Four strictly correlated electrons in a row of two model atoms

On a continuous line, the density ρ is a sum of normalized peaks, with weights 1.25 for exp(−2|x|) and 2.75 for exp(−|x − 3|). Pairs at distance d repel with w = exp(−d/2). V is the least mean repulsion of any plan, a joint distribution of the four positions with density ρ.

Bounds on the repulsion are rounded outwards (lower ones down, upper ones up), but the terms of a sum to the nearest. Gaps come from the printed numbers.

Let N(x) be the mean number to the left of x. For falling, convex w, Seidl's plan is optimal (Colombo, De Pascale and Di Marino): draw t uniformly from (0, 1), and put the electrons where N(x) = t, t + 1, t + 2 and t + 3. It keeps the count in every interval as steady as whole numbers allow. Here the electrons' territories meet at x = 0.30, 2.40 and 3.32.

To bound its energy, cut t into K equal slices. Since w is convex, a pair's mean repulsion in a slice is at least w at its mean distance (Jensen), and at most the chord of w there, drawn across all distances that the positions' ranges allow (w at the least, if they are unbounded). For K = 5, with the chords from unrounded positions:
t | ranges of the positions | mean positions | repulsion ≥ | ≤
0 to 0.2 | −∞ to −0.67, 0.30 to 0.63, 2.40 to 2.63, 3.32 to 3.54 | −1.25, 0.45, 2.52, 3.43 | 0.4274 + 0.1518 + 0.0963 + 0.3552 + 0.2254 + 0.6344 ≥ 1.890 | 2.196
0.2 to 0.4 | −0.67 to −0.29, 0.63 to 1.14, 2.63 to 2.82, 3.54 to 3.83 | −0.457, 0.868, 2.731, 3.679 | 0.5156 + 0.2031 + 0.1264 + 0.3940 + 0.2452 + 0.6225 ≥ 2.106 | 2.139
0.4 to 0.6 | −0.29 to −0.08, 1.14 to 1.69, 2.82 to 2.98, 3.83 to 4.24 | −0.176, 1.424, 2.905, 4.019 | 0.4493 + 0.2143 + 0.1228 + 0.4769 + 0.2732 + 0.5729 ≥ 2.109 | 2.142
0.6 to 0.8 | −0.08 to 0.09, 1.69 to 2.10, 2.98 to 3.14, 4.24 to 4.93 | 0.005, 1.907, 3.058, 4.542 | 0.3864 + 0.2173 + 0.1035 + 0.5624 + 0.2678 + 0.4762 ≥ 2.013 | 2.047
0.8 to 1 | 0.09 to 0.30, 2.10 to 2.40, 3.14 to 3.32, 4.93 to ∞ | 0.19, 2.26, 3.23, 5.93 | 0.3552 + 0.2187 + 0.0567 + 0.6157 + 0.1596 + 0.2592 ≥ 1.665 | 2.028

Averaging over the slices, with the last upper bound standing for V in gap/V:
K | V ≥ | V ≤ | gap/V | time
1 | 1.90 | 3.82 | 97% | <0.01 s
2 | 1.93 | 2.57 | 32% | 0.01 s
5 | 1.9566 | 2.1104 | 7.8% | 0.02 s
20 | 1.9685 | 1.9891 | 1.0% | 0.07 s
100 | 1.97084 | 1.97307 | 0.11% | 0.3 s
500 | 1.971144 | 1.971386 | 0.012% | 2 s

The dual certificate is the Kantorovich potential u, whose slope at x is the leftward force from the other electrons when one is at x. With u(−∞) = 0, uncertified and from unrounded positions:
x | ρ | N(x) | the others | u′ | u
−2 | 0.032 | 0.021 | 0.3, 2.4, 3.3 | 0.25 | 0.50
−1 | 0.19 | 0.110 | 0.5, 2.5, 3.4 | 0.38 | 0.81
0 | 1.3 | 0.693 | 1.9, 3.1, 4.5 | 0.35 | 1.21
1 | 0.36 | 1.352 | −0.4, 2.8, 3.8 | 0.08 | 1.35
2 | 0.53 | 1.744 | 0.0, 3.1, 4.7 | 0.23 | 1.51
3 | 1.4 | 2.623 | −0.1, 1.7, 4.3 | −0.11 | 1.61
4 | 0.51 | 3.494 | −0.2, 1.4, 2.9 | −0.49 | 1.20
5 | 0.19 | 3.814 | 0.1, 2.1, 3.1 | −0.36 | 0.77
6 | 0.068 | 3.932 | 0.2, 2.3, 3.3 | −0.23 | 0.48
7 | 0.025 | 3.975 | 0.3, 2.4, 3.3 | −0.14 | 0.29

Moving the peaks, with their shapes fixed (K = 200):
centres | V ≥ | V ≤
0, 1.5 | 2.63218 | 2.63307
0, 2.25 | 2.27678 | 2.27769
0, 4.5 | 1.55637 | 1.55709
0, 6 | 1.33962 | 1.34026